Closed-form bounds for a 16-site piece of the square lattice in the Hubbard model

The sites, with one orbital each, lie on a square grid:

         1   2   3
         4       5   6   7   8
 9  10  11  12  13  14  15  16

The 19 nearest-neighbour bonds are 1–2–3, 5–6–7–8, 9–10–…–16, 1–4, 3–5, 4–11, 5–13, 6–14, 7–15 and 8–16. The Hamiltonian is H = −t Σ hᵢⱼ + U Σ nᵢ↑nᵢ↓, where hᵢⱼ = Σσ (c†ᵢσ cⱼσ + h.c.) hops along a bond. Here t = 1 and U = 8, so energies are in units of t.

We bracket E₀, the lowest energy of this finite lattice model with 16 electrons, from the bond graph and its spectrum. Working figures are rounded, while bounds come from interval arithmetic.

Bounds are rounded outwards (lower ones down, upper ones up), and working figures to the nearest. Gaps and percentages come from the printed bounds.

The graph is bipartite, with the eight sites 1, 3, 6, 8, 9, 11, 13 and 15 on one sublattice and eight on the other, so by Lieb's theorem the ground state has spin 0. Its adjacency matrix A has two zero eigenvalues, and the others are ±x, where y = x² solves y⁷ − 19y⁶ + 136y⁵ − 470y⁴ + 829y³ − 726y² + 292y − 42 = 0. So x = 2.7024, 2.0909, 1.7508, 1.5540, 0.9715, 0.7566 and 0.5736. Dropping the repulsion gives E₀ ≥ −2Σx ≥ −20.800.

Langer and Mattis's bound splits H − 32 by spin, into two copies of Tσ + 2Σsᵢ(nᵢσ − ½), where Tσ is one spin's hopping and sᵢ = 2nᵢ,−σ − 1 = ±1 is conserved. With s the diagonal matrix of those signs, each is at least −½tr√(A² + 4 − 2(As + sA)). Changing sign on one sublattice reverses only the last term, so by concavity it can be dropped:
E₀ ≥ 32 − tr√(A² + 4) ≈ 32 − 2(3.3620 + 2.8934 + 2.6581 + 2.5328 + 2.2235 + 2.1383 + 2.0806) − 2×2 = −7.7774, and the certified bound is E₀ ≥ −7.778.

Counting closed walks avoids the eigenvalues. From tr A² = 38, Jensen's inequality gives E₀ ≥ 32 − 16√(19/8 + 4) ≥ −8.399. The graph has 19 bonds, 29 two-bond paths, 46 three-bond paths, seven three-armed stars, three 4-cycles, 10 tailed 4-cycles and two 6-cycles, so tr A⁴ = 2×19 + 4×29 + 8×3 = 178 and tr A⁶ = 2×19 + 12×29 + 6×46 + 12×7 + 48×3 + 12×10 + 12×2 = 1034. The Gauss rule with these moments of y = x² has nodes at the roots of 117y² − 815y + 634, 0.892 and 6.074, with weights 11.421 and 4.579. It can only overestimate √(y + 4), whose fourth derivative is negative, so E₀ ≥ −7.795, which recovers 97% of the 0.621 that Jensen lost.

For upper bounds, let the two spins fill the negative levels of −A with opposite staggered potentials ±Δ. At Δ = 3.7, with ω = √(x² + Δ²), each eigenvalue ±x contributes −x²/ω to the hopping energy and Δ/ω to the total staggered moment.

x | eigenvalues | ω | x²/ω | Δ/ω
2.7024 | 2 | 4.5818 | 1.5939 | 0.8075
2.0909 | 2 | 4.2499 | 1.0287 | 0.8706
1.7508 | 2 | 4.0933 | 0.7489 | 0.9039
1.5540 | 2 | 4.0131 | 0.6018 | 0.9220
0.9715 | 2 | 3.8254 | 0.2467 | 0.9672
0.7566 | 2 | 3.7766 | 0.1516 | 0.9797
0.5736 | 2 | 3.7442 | 0.0879 | 0.9882
0.0000 | 2 | 3.7000 | 0.0000 | 1.0000

The hopping energy is −8.9190, and the moment per site is m = 0.92989. Each site's double occupancy is (1 − mᵢ²)/4, and uneven moments only lower the total, so this spin-density wave's repulsion is at most 32(1 − m²) ≈ 4.3297, and E₀ ≤ −4.589. A self-consistent unrestricted determinant reaches −4.597, with |n↑ − n↓| = 0.97 (9), 0.94 (1, 2, 3, 4, 8, 10, 12, 16), 0.92 (6, 7, 14, 15) and 0.91 (5, 11, 13) on the sites in brackets.

A product of singlets puts the two-electron ground state on 1–4, 2–3, 5–13, 6–14, 7–15, 8–16, 9–10 and 11–12 (4 − √20 = −0.47214 each). The other 11 bonds average to zero, so E₀ ≤ −3.777.

With the unrestricted determinant, −7.778 ≤ E₀ ≤ −4.597, a gap of 69% of that state's binding energy from separate sites. The ground state is also a trial state at any other U′, with energy E₀ + (U′ − 8)D, where D = Σ⟨nᵢ↑nᵢ↓⟩. Langer and Mattis's bound is −13.286 at U′ = 3 and −2.747 at U′ = 27, so (−2.747 + 4.597)/19 ≤ D ≤ (−4.597 + 13.286)/5. The mean double occupancy D/16 therefore lies between 0.006 and 0.109.